Freezing one spin at a time: a lower bound for a 10-site piece of the triangular lattice in the Hubbard model

The sites, with one orbital each, lie on a triangular grid:

 1   2   3   4   5
   6       7
         8   9
          10

The 13 nearest-neighbour bonds are 1–2–3–4–5, 7–8–9–10, 1–6, 2–6, 3–7, 4–7, 7–9 and 8–10. The Hamiltonian is H = −t Σ hᵢⱼ + Σ εᵢnᵢ + U Σ nᵢ↑nᵢ↓, where hᵢⱼ = Σσ (c†ᵢσ cⱼσ + h.c.) hops along a bond. Here t = −1 and U = 8, so energies are in units of |t|. The site energy εᵢ is −2 on site 7, and 0 elsewhere.

We bound E₀, the lowest energy of this finite lattice model with eight electrons, from below using only 10×10 matrices.

Bounds are rounded outwards (lower ones down, upper ones up), unless marked “about”. Gaps and percentages come from the printed numbers.

The one-electron levels are −3.109, −1.770, −1 (three times), −0.660, 0.256, 1.542, 2.171 and 2.570, so eight free electrons leave an open shell, with four in the three orbitals at −1. Minimizing the one-body part and the interaction separately gives about −13.76. From above, the best determinant found, which breaks spin symmetry with |n↑ − n↓| up to 0.97, gives −7.486 and a Lanczos vector of spin 1 over 44,100 determinants gives E₀ ≤ −8.351, a correlation energy of 0.865.

Every multiplet has a state with four electrons of each spin. Write H = H↑ + H↓, where H↑ has the up spins' one-body terms and half of the interaction. The down electrons don't move in H↑ (a Falicov–Kimball model), so its minimum is found by freezing them on four sites, raising those by 4, and filling the lowest four levels. H↓ has the same minimum. There are 210 patterns, in 113 symmetry classes, and all were bounded in interval arithmetic in <0.01 s. These are the lowest eight and the highest two. A bond is cut if just one of its ends holds a frozen electron.

frozen on | equivalent patterns | bonds cut | moving electrons there | energy ≥
{5, 8, 9, 10} | 1 | 3 | 0.06 | −6.0885
{1, 2, 5, 6} | 1 | 2 | 0.04 | −6.0638
{3, 4, 5, 10} | 1 | 5 | 0.06 | −5.9612
{1, 4, 5, 6} | 1 | 4 | 0.07 | −5.8763
{1, 5, 6, 10} | 1 | 5 | 0.09 | −5.8129
{3, 8, 9, 10} | 1 | 5 | 0.10 | −5.7902
{1, 2, 3, 6} | 1 | 2 | 0.05 | −5.7037
{1, 3, 4, 5} | 2 | 5 | 0.06 | −5.6833
{2, 4, 7, 8} | 2 | 9 | 0.30 | −3.1902
{2, 3, 7, 8} | 2 | 7 | 0.28 | −3.0615

With {5, 8, 9, 10} frozen, the filled levels are −2.832, −1.671, −1 and −0.586, and the next is 1.256. Before rounding, the filled levels add up to the table's first energy, so E₀ ≥ 2×(−6.0885) = −12.1770. That closes 29% of the distance from −13.76 to the upper bound and leaves 442% of the correlation energy.

Nothing yet makes the frozen and the moving electrons share one density, as the two spins do at Sᶻ = 0 in any multiplet. Adding Σ wᵢ(nᵢ↑ − nᵢ↓) to H↑ and subtracting it from H↓ leaves H unchanged, and keeps the halves mirror images. A moving electron now pays wᵢ and a frozen one −wᵢ. The table gives mean densities per spin and site for the pattern above, each rounded on its own, and tuned values of w, with w₁ = 0.

equivalent sites | frozen | moving | trial state | w
1, 6 | 0 | 0.66 | 0.36 | 0
2 | 0 | 0.64 | 0.36 | 0.15
3 | 0 | 0.51 | 0.39 | 0.01
4 | 0 | 0.62 | 0.43 | 0.18
5 | 1 | 0.02 | 0.46 | −0.21
7 | 0 | 0.86 | 0.48 | 0.96
8, 9 | 1 | 0.02 | 0.38 | 0.15
10 | 1 | 0.001 | 0.39 | −0.13

lowest patterns now | bonds cut | filled levels' sum ≥ | Σw over the pattern | energy ≥
{1, 2, 6, 7} | 5 | −3.9395 | 1.11 | −5.0495
{3, 4, 5, 7} | 3 | −4.1067 | 0.94 | −5.0467
{1, 2, 5, 6} | 2 | −5.1051 | −0.06 | −5.0451
{5, 8, 9, 10} | 3 | −5.0822 | −0.04 | −5.0422
{4, 8, 9, 10} | 5 | −4.6897 | 0.35 | −5.0397
{3, 7, 8, 9} | 5 | −3.7687 | 1.27 | −5.0387

So E₀ ≥ 2×(−5.0495) = −10.0990, and the gap shrinks by 54%, to 202% of the correlation energy. For other U and electron numbers N the same steps give:

U | N | a lowest pattern at w = 0 | bonds cut | E₀ ≥ | with tuned w | E₀ ≤ (determinant)
−4 | 8 | {2, 4, 7, 8} | 9 | −25.493 | −25.105 | −23.899
0.5 | 8 | {5, 8, 9, 10} | 3 | −13.444 | −13.197 | −13.009
2 | 8 | {5, 8, 9, 10} | 3 | −12.889 | −11.868 | −11.073
4 | 8 | {5, 8, 9, 10} | 3 | −12.523 | −10.891 | −9.115
16 | 8 | {1, 2, 5, 6} | 2 | −11.932 | −9.702 | −6.914
8 | 2 | {1} | 2 | −6.218 | −5.063 | −4.879
8 | 4 | {1, 10} | 4 | −9.609 | −7.650 | −6.879
8 | 6 | {1, 6, 10} | 4 | −11.466 | −9.494 | −8.574
8 | 10 | {1, 3, 5, 8, 9} | 10 | −8.050 | −6.472 | −4.568
8 | 12 | {1, 2, 3, 4, 5, 8} | 7 | 3.795 | 5.007 | 7.301
8 | 14 | {1, 2, 3, 4, 6, 8, 9} | 7 | 17.688 | 18.740 | 21.418